Moment bounds for a linear bridge between formally e_g¹ and e_g² ions

The cluster has five orbitals and five electrons, with model parameters in eV:
- ion A: orbitals z² and x²−y² at ε = 2.4, with x²−y² raised by 0.3; U = 5, J = 0.8
- ligand L: orbital z at ε = −4; U = 4
- ion B: orbitals z² and x²−y² at ε = −2.4, with z² raised by 0.3; U = 5, J = 0.8
Each atom has Σ εᵢnᵢ + U Σ nᵢ↑nᵢ↓, plus Kanamori's (U − 5J/2)nᵢnⱼ − 2J Sᵢ·Sⱼ + J(c†ᵢ↑c†ᵢ↓cⱼ↓cⱼ↑ + h.c.) for each pair of its orbitals. The hopping −t Σσ (c†ᵢσ cⱼσ + h.c.) has t = 0.6 for A(z²)–L(z) and B(z²)–L(z).

E(S) is this finite model's lowest energy with total spin S, measured from −3.5 eV, the rounded minimum without hopping. Do high-degree operators on single atoms or bilinears between atoms give the better lower bound?

Bounds are rounded outwards (lower ones down, upper ones up, after a tiny safety margin that can shift even round values). Gaps and percentages come from the printed numbers, and those marked ≤ are rounded up.

Writing n(s) for n electrons with spin s, the interacting atoms have these lowest energies at and near their fillings:
- A: 0(0) at 0; 1(1/2) at 2.4; 2(0) at 9.246; 2(1) at 7.7
- L: 0(0) at 0; 1(1/2) at −4; 2(0) at −4
- B: 1(1/2) at −2.4; 2(0) at −0.354; 2(1) at −1.9; 3(1/2) at 4.1

Without hopping, a lowest state has 1(1/2) on A, 2(0) on L and 2(1) on B, at 2.4 − 4 − 1.9. With it, numerical eigenvectors give E(1/2) ≤ −0.10738, E(3/2) ≤ −0.10469 and E(5/2) ≤ 5.3001. For certified lower bounds we minimize ⟨H⟩ over symmetric moments that make ⟨X†Y⟩ positive semidefinite for X and Y in one list for the whole cluster, in a state annihilated by Σnᵢ − 5, by the total Sᶻ − S and S⁺, and by operators that lead to an impossible sector. The list always has 1, c, c† and the bilinears within each atom.

One route adds the bilinears between atoms, which gives the D, Q and G conditions. The other makes each interacting atom's density matrix positive, and adds the spin-½ parts of its cubic operators c†cc and quintic ones c†c†ccc, with adjoints, in which just one orbital, a hopping one, appears an odd number of times. For example, with A's orbitals numbered in order, the commutator of c₁↑ with that atom's energy is 2.4c₁↑ + 5n₁↓c₁↑ + 2.6n₂↑c₁↑ + 3.4n₂↓c₁↑ − 0.8S⁻₂c₁↓ + 0.8c†₁↓c₂↓c₂↑. Spin dressing adds Sᶻc↑ + S⁻c↓, with an ion's spin and another atom's hopping electron.

constraints | moments for each S | seconds | E(1/2) ≥ | E(3/2) ≥ | gap/|E(1/2)|
atomic density matrices | 91, 91 | 0.1 | −0.233 | −0.1204 | 117%
those + cubic | 175, 175 | 0.3 | −0.1256 | −0.10470 | 17%
those + cubic + quintic | 319, 319 | 0.3 | −0.1232 | −0.10470 | 15%
DQG | 165, 165 | 0.2 | −0.10740 | −0.10470 | ≤0.02%
DQG + atomic density matrices | 175, 175 | 0.3 | −0.10740 | −0.10470 | ≤0.02%
both routes | 367, 367 | 0.7 | −0.10740 | −0.10470 | ≤0.02%
both + spin dressing | 459, 459 | 0.7 | −0.10739 | −0.10470 | ≤0.01%

For the doublet, which hopping takes down to −0.107 eV, DQG ends within 0.02 meV, while the atomic route leaves 15.82 meV. The trial states put the quartet 2.69 meV above the doublet, and the table proves at least 2.68 meV. These are some uncertified optimal moments for S = 1/2, each rounded on its own, where a hop is Σσ (c†c + h.c.).

mean of | first row | with cubic | DQG | last row | trial state, symmetrized
electrons in A(z²) | 1.000 | 0.997 | 1.006 | 1.006 | 1.006
electrons in A(x²−y²) | 0.044 | 0.018 | 0.0002 | 0.0002 | 0.0001
electrons in L(z) | 1.956 | 1.978 | 1.984 | 1.984 | 1.984
electrons in B(z²) | 1.000 | 1.008 | 1.010 | 1.010 | 1.010
electrons in B(x²−y²) | 1.000 | 1.000 | 1.000 | 1.000 | 1.000
spin squared on A | 0.805 | 0.762 | 0.745 | 0.745 | 0.745
spin squared on B | 1.997 | 1.990 | 1.988 | 1.988 | 1.988
hop A(z²)–L(z) | 0.391 | 0.219 | 0.168 | 0.168 | 0.168
hop L(z)–B(z²) | 0.390 | 0.217 | 0.193 | 0.193 | 0.193
spin product of A and B | −1.013 | −0.996 | −0.988 | −0.988 | −0.988

Scaling every hopping changes the comparison as follows.

S | factor | E(S) ≤ | with cubic | gap | DQG | gap
1/2 | 0.25 | −0.006649 | −0.00749 | 13% | −0.006651 | ≤0.04%
1/2 | 0.5 | −0.026648 | −0.0303 | 14% | −0.026650 | ≤0.01%
1/2 | 2 | −0.44093 | −0.546 | 24% | −0.44134 | 0.093%
1/2 | 4 | −2.1698 | −2.449 | 13% | −2.1817 | 0.55%
3/2 | 0.25 | −0.006638 | −0.006663 | ≤0.38% | −0.006639 | ≤0.02%
3/2 | 0.5 | −0.026476 | −0.026499 | ≤0.09% | −0.026477 | ≤0.01%
3/2 | 2 | −0.42238 | −0.4262 | 0.90% | −0.42239 | ≤0.01%
3/2 | 4 | −2.24321 | −2.2580 | 0.66% | −2.24322 | ≤0.01%